Sums of squares for a spin-½ chain with XIZ, ZIX, YXY and X terms

Each site n ∈ ℤ has a spin ½, with Pauli matrices Xₙ, Yₙ, Zₙ, and

H = Σₙ [−XₙZₙ₊₂ − ZₙXₙ₊₂ + 0.5 YₙXₙ₊₁Yₙ₊₂ − 2 Xₙ].

Bound the ground-state energy per site, e, by writing H as a constant plus squares.

Bounds are rounded outwards (lower ones down, upper ones up), but values after ≈ are rounded to the nearest. Gaps come from the printed numbers.

Term by term, e ≥ −4.5. Anticommuting terms do better, with a term shared among its translates where that helps: (−X₁Z₃ + 0.5Y₃X₄Y₅ − 2X₃)² = 5.25 and (−0.5Z₁X₃ − 0.5Z₃X₅)² = 0.5, so e ≥ −√5.25 − √0.5 ≥ −2.999.

A square A†A has a nonnegative mean, and a Pauli string's lies in [−1, 1]. Write ≃ for equality once summed over translates.
A = 8Y₁ + 6iX₃ − 12Y₃ − 9iZ₃ − 5Y₁X₂ has A†A = 350 − 80X₂ − 216X₃ − 144Z₃ − 192Y₁Y₃ + 120Y₁X₂Y₃ ≃ 350 − 296X₁ − 144Z₁ − 192Y₁Y₃ + 120Y₁X₂Y₃.
B = 4X₁ − 3iY₁ + 3iY₃ − 5Z₃ + 5iY₁X₃ + 4iZ₁Y₃ has B†B = 100 + 48Z₁ − 60X₃ − 80X₁Z₃ + 64Y₁Y₃ − 80Z₁X₃ ≃ 100 − 60X₁ + 48Z₁ − 80X₁Z₃ + 64Y₁Y₃ − 80Z₁X₃.
The summand of H is then ≃ (1/240) A†A + (1/80) B†B − 65/24 − (1/60) X₁, so e ≥ −65/24 − 1/60 = −109/40 ≈ −2.7250.

A better choice:
C = 9X₁ − X₃ + 6iY₃ − 11Z₃ + 4iY₁X₃ + 3iZ₁Y₃ has C†C = 264 + 36Z₁ − 132X₃ + 12Z₃ − 18X₁X₃ − 222X₁Z₃ + 142Y₁Y₃ − 138Z₁X₃ + 6Z₁Z₃ ≃ 264 − 132X₁ + 48Z₁ − 18X₁X₃ − 222X₁Z₃ + 142Y₁Y₃ − 138Z₁X₃ + 6Z₁Z₃.
D = 2Y₁ − 2Y₁X₃ − Z₁Y₃ has D†D = 9 − 8X₃ − 4X₁Z₃ ≃ 9 − 8X₁ − 4X₁Z₃.
E = 6Y₁ + 3iX₃ − 10Y₃ − 10iZ₃ + 3iX₅ − 5Y₁X₂ − Z₁Y₃ has E†E = 280 + 20Z₁ − 60X₂ − 200X₃ − 60Z₃ − 120Y₁Y₃ − 20Z₁X₃ − 6Z₁Z₃ + 18X₃X₅ − 60Z₃X₅ + 100Y₁X₂Y₃ ≃ 280 − 260X₁ − 40Z₁ + 18X₁X₃ − 120Y₁Y₃ − 80Z₁X₃ − 6Z₁Z₃ + 100Y₁X₂Y₃.
The summand of H is then ≃ 0.0043 C†C + 0.0115 D†D + 0.00509 E†E − 2.6639 − 0.017 X₁ − 0.0028 Z₁ − 0.01422 X₁X₃ + 0.0006 X₁Z₃ + 0.0002 Y₁Y₃ + 0.0006 Z₁X₃ + 0.00474 Z₁Z₃ − 0.009 Y₁X₂Y₃, so e ≥ −2.71306, after subtracting the sizes of the leftover strings.

Matrix-product states of bond dimension χ give e ≤ −2.609 (χ = 2), −2.62343 (χ = 4) and −2.62347 (χ = 8 to 32). From its unrounded means, the best has ⟨C†C⟩ = 5.5, ⟨D†D⟩ = 0.316 and ⟨E†E⟩ = 7.4. With their weights these contribute 0.0237 + 0.0036 + 0.0377 = 0.0650 to its excess of about 0.0896 over −2.71306, and the leftover strings the rest. The best product state found has −2.59808, which puts the correlation energy at about 0.02539. Gaps to −2.62347 below are fractions of that.

A semidefinite program finds the best squares built from all strings, of limited length, in a window of sites, with leftover terms of H bounded by their size:

most factors | most sites spanned | window | strings | e ≥ | gap | time
1 | 1 | 4 | 13 | −3.329 | 28× | 0.02 s
1 | 1 | 12 | 37 | −3.236 | 24× | 0.03 s
2 | 2 | 4 | 40 | −2.701 | 305% | 0.04 s
2 | 2 | 10 | 112 | −2.694 | 278% | 0.4 s
2 | 3 | 6 | 100 | −2.6291 | 22% | 0.3 s
3 | 3 | 4 | 112 | −2.680 | 223% | 0.2 s
3 | 3 | 6 | 208 | −2.6285 | 20% | 3 s
2 | 3 | 10 | 184 | −2.62393 | 1.8% | 3 s

So −2.62393 ≤ e ≤ −2.62347. The lower bound comes from the row (2, 3, 10), by a separate certificate that is not printed. The row (2, 3, 6) falls from −2.6291 to −2.6295 when the squares may not use Zₙ anywhere, −2.6295 without Yₙ, −2.6294 without ZₙZₙ₊₂, −2.6294 without YₙYₙ₊₁, −2.6293 without Xₙ, −2.6293 without YₙXₙ₊₁, −2.6293 without XₙYₙ₊₁ and −2.6293 without XₙXₙ₊₂. Other strings, which it uses no more than these, were not tested.

uncertified mean | best row's optimum | trial state
XₙZₙ₊₂ | 0.485 | 0.484
ZₙXₙ₊₂ | 0.485 | 0.484
YₙXₙ₊₁Yₙ₊₂ | 0.063 | 0.063
Xₙ | 0.842 | 0.843
Zₙ | 0.514 | 0.514
XₙXₙ₊₂ | 0.689 | 0.691
YₙYₙ₊₂ | 0.098 | 0.097
ZₙZₙ₊₂ | 0.194 | 0.196